8 particles with the Gaussian core exp(−2r²) in a periodic 2D cell

8 identical classical particles lie in a periodic cell of area 8, which is a √3 : 2 rectangle. They and their images interact by v(r) = exp(−2r²). Enclose e₀, the least value of the energy per particle e.

Bounds, including those on the frustration, are rounded outwards (lower ones down, upper ones up). Gaps come from the printed bounds.

The edges are 2.632, 3.039, and the wave exp(2πik·x) with indices (n₁ n₂) has k² = q/27.713, where q = 4n₁² + 3n₂². Take Ewald's split v = s + w with w = v and s = 0, as this Gaussian is wide, and let a hat denote the Fourier transform. Then e = b + ½ Σ s(r) + ½ Σ m ŵ(k). The first sum is over a particle's partners and images, averaged over particles, and the second over k ≠ 0, with m = |Σ exp(2πik·x)|²/64. The constant is b = [ŵ(0) − w(0)]/2 = 0.285398. Both sums are nonnegative, so e₀ ≥ 0.2853.

A Bravais lattice fits if its reciprocal basis has integer indices with determinant ±8. The best found are:
basis | q | first three r (partners) | ½ Σ m ŵ | e, at most
(2 −2) (1 3) | 28, 31 | 1.005 (2), 1.058 (2), 1.186 (2) | 0.01854 | 0.30394
(2 2) (2 −2) | 28, 28 | 1.005 (4), 1.316 (2), 1.52 (2) | 0.02179 | 0.30719
(2 1) (2 −3) | 19, 43 | 0.828 (2), 1.246 (2), 1.316 (2) | 0.0544 | 0.3398
(2 0) (1 4) | 16, 52 | 0.76 (2), 1.37 (4), 1.52 (2) | 0.0913 | 0.3767
None of 304 numerical descents beats the first.

Following Delsarte and Yudin, move a function g(x) = Σ g_k cos(2πk·x)/8 from the first sum to the second. Both stay nonnegative if g lies below s summed over images and g_k ≥ −ŵ(k), and the bound rises by [g₀ − g(0)]/2. Linear programs find g, and Taylor bounds on boxes prove the inequality. Gaps are relative to the 0.0185 between b and the upper bound. Unused waves have g_k = 0, so their ½ Σ m ŵ is dropped, which is listed for the best trial on the same scale. The relaxed (dual) optimum can give an unused wave an impossible m ≤ −0.002, and the first with k² < 5.5 is named.
q up to | waves | lower bound | gap | dropped | violated | seconds
7 | 8 | no gain | – | 100% | – | 0.03
16 | 16 | no gain | – | 100% | m(0 5) = −0.0068 | 0.03
31 | 30 | 0.30072 | 17% | 8.2% | m(3 2) = −0.039 | 0.2
52 | 50 | 0.30321 | 3.9% | under 0.1% | m(2 4) = −0.048 | 0.2
91 | 86 | 0.30368 | 1.4% | under 0.1% | m(5 0) = −0.15 | 0.3
139 | 122 | 0.30370 | 1.3% | under 0.1% | m(3 6) = −0.19 | 0.8
So 0.30370 ≤ e₀ ≤ 0.30394.

Some waves of the best certificate, with m averaged over those related by symmetry (uncertified; 0 means zero within the solvers' tolerance):
indices | number | q | k | ŵ | ŵ + g_k | m, relaxed | m, trial
(0 1) | 2 | 3 | 0.329 | 0.921 | 0.796 | 0 | 0
(1 0) | 2 | 4 | 0.380 | 0.771 | 0.655 | 0 | 0
(1 1) | 4 | 7 | 0.503 | 0.452 | 0.358 | 0 | 0
(0 2) | 2 | 12 | 0.658 | 0.185 | 0.130 | 0 | 0
(1 2) | 4 | 16 | 0.760 | 0.0909 | 0.0466 | 0 | 0
(2 0) | 2 | 16 | 0.760 | 0.0909 | 0.0432 | 0 | 0
(2 1) | 4 | 19 | 0.828 | 0.0533 | 0.0194 | 0 | 0
(0 3) | 2 | 27 | 0.987 | 0.0128 | 0 | 0.097 | 0
(2 2) | 4 | 28 | 1.005 | 0.0107 | 0 | 0.44 | 0.50
(1 3) | 4 | 31 | 1.058 | 0.00629 | 0 | 0.45 | 0.50
(3 0) | 2 | 36 | 1.140 | 0.00258 | 0 | 0.23 | 0
(3 1) | 4 | 39 | 1.186 | 0.00151 | 0 | 0.39 | 0.50
(2 3) | 4 | 43 | 1.246 | 0.000743 | 0 | 0.095 | 0
(0 4) | 2 | 48 | 1.316 | 0.000305 | 0.00046 | 0 | 0
(3 2) | 4 | 48 | 1.316 | 0.000305 | 0.00065 | 0 | 0
Over all waves, and from unrounded values, the trial's ½ Σ (ŵ + g_k) m is under 1% of the gap, and its pairs' s − g is the rest.

The infinite triangular crystal has e = 0.301194. This cell provably frustrates it, by between 0.00250 and 0.00275 per particle.